Density-matrix bounds for SiCSi⁻ as the Si1–C bond stretches, (7e, 8o)

The model geometry is linear, with these bond lengths in Å: each Si–C 1.72. From there Si1–C is set to r = 1.5, 1.72, 2.1, 2.5, 2.9, 3.4 and 4.3 Å, the pieces moving rigidly. At each point H is the Coulomb Hamiltonian of 7 electrons in the 8 natural orbitals of a ²B₂ CASSCF/cc-pVDZ solution, with 14 inner orbitals (10 a₁, 2 b₁, 2 b₂) kept full. This finite model is defined by its integrals in double precision, and its lower bounds say nothing about the continuum.

Orbitals at 1.72 Å (C2v labels; main atomic weights):
1 (a₁): σ(Si1–C); Si1 3p 41%, C 2p 34%
2 (b₂): π(Si–C); C 2p 50%, Si1 3p 26%
3 (b₁): π(Si–C); C 2p 54%, Si1 3p 23%
4 (b₂): nonbonding π; Si2 3p 53%, Si1 3p 45%
5 (b₂): π*(Si–C); C 2p 49%, Si1 3p 28%
6 (b₁): mixed π; Si1 3p 61%, Si2 3p 30%
7 (b₁): π*(Si–C); C 2p 41%, Si2 3p 40%
8 (a₁): σ*(Si1–C); Si1 3p 46%, C 2p 18%, C 2s 18%

E(r) is H's lowest doublet eigenvalue, in millihartree (mEh) from −615.616 hartree. The correlation energy will mean its depth below Φ, the high-spin determinant of these orbitals with most weight in that state. How do the lower bounds hold up along this path, and what do they prove about its shape?

Energy bounds are rounded outwards (lower ones down, upper ones up). The gaps and percentages that follow come from the printed numbers.

⟨H⟩ is linear in the one- and two-electron density matrices (the moments), so its minimum under conditions that every state obeys is a lower bound, here certified in interval arithmetic. The minimizing moments are called the optimum. With annihilators a, occupations n = a†a and their total N, ⟨B†B⟩ ≥ 0 for any linear combination B of monomials aa (D), a†a† (Q) or a†a (G). For aaa (T1) or a†aa (T2), the three-electron terms cancel in ⟨B†B + BB†⟩ ≥ 0. With S_z = S = 1/2, the sum rules are ⟨X(N↑ − 4)⟩ = ⟨X(N↓ − 3)⟩ = ⟨XS₊⟩ = 0 for X = 1 or a†a.

Full CI gives the trial state Ψ (²B₂), which is numerically exact, so the gaps below are the lower bounds' own slack.
r | natural occupations | weight of Φ | correlation energy | E ≤
1.5 Å | 1.98 1.94 1.93 1.00 0.06 0.04 0.03 0.02 | 0.92 | 86.6 | −56.132
1.72 Å | 1.97 1.91 1.91 1.00 0.08 0.05 0.04 0.03 | 0.89 | 101 | −101.548
2.1 Å | 1.95 1.90 1.87 1.01 0.10 0.08 0.06 0.05 | 0.85 | 114 | −69.96
2.5 Å | 1.91 1.89 1.75 1.01 0.21 0.10 0.09 0.05 | 0.76 | 135 | −15.27
2.9 Å | 1.92 1.90 1.29 1.00 0.68 0.10 0.07 0.04 | 0.50 | 173 | 21.25
3.4 Å | 1.93 1.91 1.09 1.00 0.89 0.10 0.05 0.04 | 0.39 | 196 | 46.40
4.3 Å | 1.95 1.91 1.02 1.00 0.97 0.09 0.04 0.02 | 0.31 | 204 | 68.969
At 2.9 Å, 3.4 Å and 4.3 Å, Φ is a poor reference. It may lie well above the Hartree–Fock determinant, which would make the relative gaps there look smaller.

Lower bounds, with each gap as a share of the correlation energy:
r | DQ | DQG | DQG+T1 | DQG+T1+T2
1.5 Å | −495 (507%) | −67.82 (13%) | −61.58 (6.3%) | −56.755 (0.72%)
1.72 Å | −627 (520%) | −116.82 (15%) | −109.10 (7.5%) | −102.671 (1.1%)
2.1 Å | −809 (648%) | −90.9 (18%) | −80.18 (9.0%) | −72.06 (1.8%)
2.5 Å | −988 (721%) | −45.5 (22%) | −30.17 (11%) | −20.07 (3.6%)
2.9 Å | −1055 (622%) | −8.6 (17%) | 4.94 (9.4%) | 17.08 (2.4%)
3.4 Å | −1041 (555%) | 21.4 (13%) | 32.11 (7.3%) | 43.86 (1.3%)
4.3 Å | −942 (496%) | 46.9 (11%) | 56.29 (6.2%) | 67.292 (0.82%)
mean seconds | 0.2 | 0.4 | 0.8 | 6.2

Next is the DQG optimum, uncertified. An eigenvalue is the least value of a condition's mean square over B with coefficients of norm 1 (– if above −10⁻⁵). At 2.1 Å, 2.5 Å, 2.9 Å, 3.4 Å and 4.3 Å another doublet is so close that the optimum may resemble a mixture of states.
r | DQG gap | largest difference from Ψ's occupations | T1 eigenvalue | T2 eigenvalue | gap closed by T1
1.5 Å | 11.688 | 0.020 | −0.012 | −0.020 | 53%
1.72 Å | 15.272 | 0.053 | −0.019 | −0.030 | 51%
2.1 Å | 20.94 | 0.12 | −0.032 | −0.043 | 51%
2.5 Å | 30.23 | 0.35 | −0.039 | −0.047 | 51%
2.9 Å | 29.85 | 0.34 | −0.041 | −0.046 | 45%
3.4 Å | 25.0 | 0.38 | −0.041 | −0.041 | 43%
4.3 Å | 22.069 | 0.36 | −0.040 | −0.033 | 43%

At 1.72 Å, Ψ has the leading weights |22210000⟩ 0.887, |21211000⟩ 0.023, |22010200⟩ 0.014 (digits are occupations of that point's natural orbitals, in order). The DQG optimum violates T1, for example on orbitals 2 [π(Si–C)], 4 [nonbonding π] and 5 [π*(Si–C)]. For B = a₅↑a₄↑a₂↑ (braces are anticommutators), {B†, B} = n₂↑n₄↑n₅↑ + (1−n₂↑)(1−n₄↑)(1−n₅↑) = 1 − n₂↑ − n₄↑ − n₅↑ + n₂↑n₄↑ + n₂↑n₅↑ + n₄↑n₅↑ has the mean 0.002 in Ψ, but −0.010 in that optimum. Alone, this inequality gives E ≥ −116.56, closing 1.7% of the gap.

That optimum also violates T2, for example on orbitals 3 [π(Si–C)], 6 [mixed π] and 7 [π*(Si–C)]. Take B₁ = a†₃↓a₇↑a₆↑ and B₂ = a†₆↓a₇↑a₃↑.
rounded mean of | Ψ | DQG
{B₁†, B₁} = (1−n₃↓)n₆↑n₇↑ + n₃↓(1−n₆↑)(1−n₇↑) = n₃↓ − n₃↓n₆↑ − n₃↓n₇↑ + n₆↑n₇↑ | 0.936 | 0.927
{B₂†, B₂} = n₃↑(1−n₆↓)n₇↑ + (1−n₃↑)n₆↓(1−n₇↑) | 0.018 | 0.018
{B₁†, B₂} = −[n₇↑ + (1−n₇↑)]a†₆↑a†₆↓a₃↓a₃↑ = −a†₆↑a†₆↓a₃↓a₃↑ | 0.119 | 0.153
In the last column the cross term's size exceeds the Cauchy–Schwarz limit √(0.927×0.018) = 0.129. For B = B₁ − 5B₂, ⟨B†B + BB†⟩ = 0.927 + 25×0.018 − 10×0.153 = −0.153, against 0.196 in Ψ. Alone, this 2×2 block gives E ≥ −116.72, closing 0.7% of the gap.

At 2.5 Å, where the DQG gap is largest in mEh, Ψ has the leading weights |22210000⟩ 0.765, |22012000⟩ 0.054, |22111000⟩ 0.041. The DQG optimum violates T1, for example on orbitals 2 [π(Si2–C)], 4 [Si1 3pπ] and 6 [π*(Si2–C)]. For B = a₆↑a₄↑a₂↑, {B†, B} = n₂↑n₄↑n₆↑ + (1−n₂↑)(1−n₄↑)(1−n₆↑) = 1 − n₂↑ − n₄↑ − n₆↑ + n₂↑n₄↑ + n₂↑n₆↑ + n₄↑n₆↑ has the mean 0.003 in Ψ, but −0.033 in that optimum. Alone, this inequality gives E ≥ −45.2, closing 1.0% of the gap.

That optimum also violates T2, for example on orbitals 2 [π(Si2–C)], 4 [Si1 3pπ] and 6 [π*(Si2–C)]. For B = a†₄↓a₆↑a₂↑, {B†, B} = n₂↑(1−n₄↓)n₆↑ + (1−n₂↑)n₄↓(1−n₆↑) = n₄↓ − n₂↑n₄↓ + n₂↑n₆↑ − n₄↓n₆↑ has the mean 0.007 in Ψ, but −0.014 in that optimum. Alone, this inequality gains next to nothing.

At 4.3 Å, Ψ has the leading weights |22210000⟩ 0.314, |22111000⟩ 0.313, |22012000⟩ 0.294. The DQG optimum violates T1, for example on orbitals 2 [π(Si2–C)] and 6 [π*(Si2–C)]. For B = a₆↓a₂↓a₂↑, {B†, B} = n₂↑n₂↓n₆↓ + (1−n₂↑)(1−n₂↓)(1−n₆↓) = 1 − n₂↑ − n₂↓ − n₆↓ + n₂↑n₂↓ + n₂↑n₆↓ + n₂↓n₆↓ has the mean 0.003 in Ψ, but −0.025 in that optimum. Alone, this inequality, the better of two tried, gives E ≥ 47.5, closing 2.7% of the gap.

One point's lower bound and another's upper bound enclose E(4.3 Å) − E(1.72 Å), which the trial energies put at 170.517.
conditions | at least | at most | width over that
DQG | 46.9 − (−101.548) = 148.448 | 68.969 − (−116.82) = 185.789 | 22%
DQG+T1 | 56.29 − (−101.548) = 157.838 | 68.969 − (−109.10) = 178.069 | 12%
DQG+T1+T2 | 67.292 − (−101.548) = 168.84 | 68.969 − (−102.671) = 171.64 | 1.6%
DQG proves that 1.72 Å is the lowest of these points in this orbital space, whereas DQ cannot rule out 1.5 Å, 2.1 Å, 2.5 Å, 2.9 Å, 3.4 Å or 4.3 Å.